The monomer–dimer gas on a two-dimensional net with coordination 3 and 4

The infinite net has sites A, B and C in each cell (r₁,r₂). The bonds are A–B, A–C, A–C(0,−1), B–C(1,−1), B–C(1,1) and their translates, where a bare letter means cell 0. Dimers cover bonds, no two sharing a site, with activity z = 2. Bound the pressure p = lim (ln Z)/N per site.

Bounds are rounded outwards (lower ones down, upper ones up). Gaps and percentages come from the printed numbers.

By Heilmann–Lieb the matching polynomial's roots are real, with squares x ≤ 4(4 − 1) = 12. So p is the mean of g(x) = ½ ln(1 + 2x), whose derivatives alternate in sign. By Godsil, ⟨xᵏ⟩ counts closed walks of length 2k on the tree of self-avoiding paths.

From A, the paths of 1, 2, … steps number 3, 8, 18, 42, 102, and the closed walks of 2, 4, … steps 3, 3² + 2 + 2×3 = 17, 3³ + 2×3×8 + 2² + 2×3² + 18 = 115, then 843 and 6479.
From B, the paths of 1, 2, … steps number 3, 8, 18, 42, 102, and the closed walks of 2, 4, … steps 3, 3² + 2 + 2×3 = 17, 3³ + 2×3×8 + 2² + 2×3² + 18 = 115, then 843 and 6479.
From C, the paths of 1, 2, … steps number 4, 8, 20, 48, 108, and the closed walks of 2, 4, … steps 4, 4² + 4×2 = 24, 4³ + 2×4×8 + 4×2² + 20 = 164, then 1204 and 9252.
With one ring of 6 bonds per cell, the mean first departs from that on the tree of all non-reversing paths at k = 6: 176194/3 − 12×1/3 = 176182/3.

For k = 0, 1, …, the moments mₖ = ⟨xᵏ⟩ begin 1, 10/3, 58/3, 394/3, 2890/3, 22210/3, 176182/3, 1430110/3. The means of (12 − x)xᵏ begin 26/3, 62/3, 302/3, 1838/3, 12470/3, 90338/3.

A Gauss, Radau or Lobatto rule replaces the spectrum by a few weighted nodes with the same moments up to order K, fixing none, one or both ends of x's range as nodes. The others are the roots of a polynomial that is orthogonal under the weight which vanishes at those ends. The rule integrates a Hermite interpolant of g, whose remainder has one sign, so rules with a node at 0 give lower bounds and the others upper bounds.
K = 1: Lobatto gives (13/18) g(0) + (5/18) g(12), so p ≥ 0.447.
   Gauss gives g(10/3), so p ≤ 1.019.
K = 2: Radau gives (37/87) g(0) + (50/87) g(29/5), so p ≥ 0.728.
   Radau gives (338/375) g(31/13) + (37/375) g(12) ≈ 0.790 + 0.159, so p ≤ 0.949.
K = 3: Lobatto gives (167/453) g(0) + 0.5951 g(151/31) + (8/221) g(12) ≈ 0 + 0.706 + 0.058, so p ≥ 0.764.
   Gauss, from the roots of 37x² − 301x + 288, gives 0.62403 g(1.1076) + 0.3760 g(7.028) ≈ 0.3644 + 0.5098, so p ≤ 0.875.
K = 4: Radau, from the roots of 2x² − 21x + 43, gives (35/129) g(0) + 0.4643 g((21 − √97)/4) + 0.2644 g((21 + √97)/4) ≈ 0 + 0.437 + 0.370, so p ≥ 0.807.
   Radau, from the roots of 167x² − 1211x + 948, gives 0.5673 g(0.8927) + 0.4193 g(6.359) + (35/2616) g(12) ≈ 0.291 + 0.549 + 0.022, so p ≤ 0.862.
K = 5: Lobatto, from the roots of 474x² − 4543x + 8077, gives 0.2458 g(0) + 0.43978 g(2.358) + 0.30924 g(7.226) + 0.0051336 g(12) ≈ 0 + 0.383 + 0.423 + 0.008, so p ≥ 0.814.
   Gauss, from the roots of 30x³ − 389x² + 1247x − 576, gives 0.4497 g(0.5533) + 0.3597 g(4.251) + 0.1906 g(8.162) ≈ 0.168 + 0.405 + 0.272, so p ≤ 0.845.
K = 6: Radau, from the roots of 42x³ − 639x² + 2737x − 2836, gives (413/2127) g(0) + 0.3649 g(1.524) + 0.2959 g(5.247) + 0.1450 g(8.443) ≈ 0 + 0.255 + 0.361 + 0.209, so p ≥ 0.825.
   Radau, from the roots of 11914x³ − 143975x² + 419013x − 169088, gives 0.41988 g(0.47936) + 0.35007 g(3.7868) + 0.228178 g(7.81832) + 0.001869 g(12) ≈ 0.14114 + 0.37610 + 0.32077 + 0.00301, so p ≤ 0.842.

Gaps are relative to the last row's midpoint, p ≈ 0.833, and some odd K are skipped.
K | p ≥ | p ≤ | gap/p
6 | 0.825 | 0.842 | 2.0%
7 | 0.8275 | 0.8364 | 1.1%
8 | 0.8304 | 0.8354 | 0.60%
10 | 0.8319 | 0.8336 | 0.20%
12 | 0.83237 | 0.83292 | 0.066%
14 | 0.83252 | 0.83272 | 0.024%
16 | 0.832584 | 0.832651 | 0.0080%
These rules and 16 exact moments took 0.4 s. The Mayer series begins 10/3 − 58/3 + 1576/9 − 5780/3 ≈ −1768, with growing terms. At K = 8, knowing only x ≤ 24 gives p ≤ 0.8359, and having no ceiling p ≤ 0.8364, which multiply the gap by 1.1 and 1.2.

The covered share of the sites is ρ = ⟨zx/(1 + zx)⟩. Its derivatives in x alternate too, and the rules without the top node are Padé approximants. These are the first few.
ρ ≤ 10z/(3 + 10z) ≤ 0.8696
ρ ≥ 50z/(15 + 87z) ≥ 0.5291
ρ ≤ (370z + 864z²)/(111 + 903z + 864z²) ≤ 0.7810
ρ ≥ (20z + 94z²)/(6 + 63z + 129z²) ≥ 0.6419
ρ ≤ (300z + 2150z² + 1728z³)/(90 + 1167z + 3741z² + 1728z³) ≤ 0.7377
K = 16 gives 0.70533 ≤ ρ ≤ 0.70585. The Bethe approximation, which ignores rings, gives p ≈ 0.832488, and that lies 0.012% of p below the lower bound.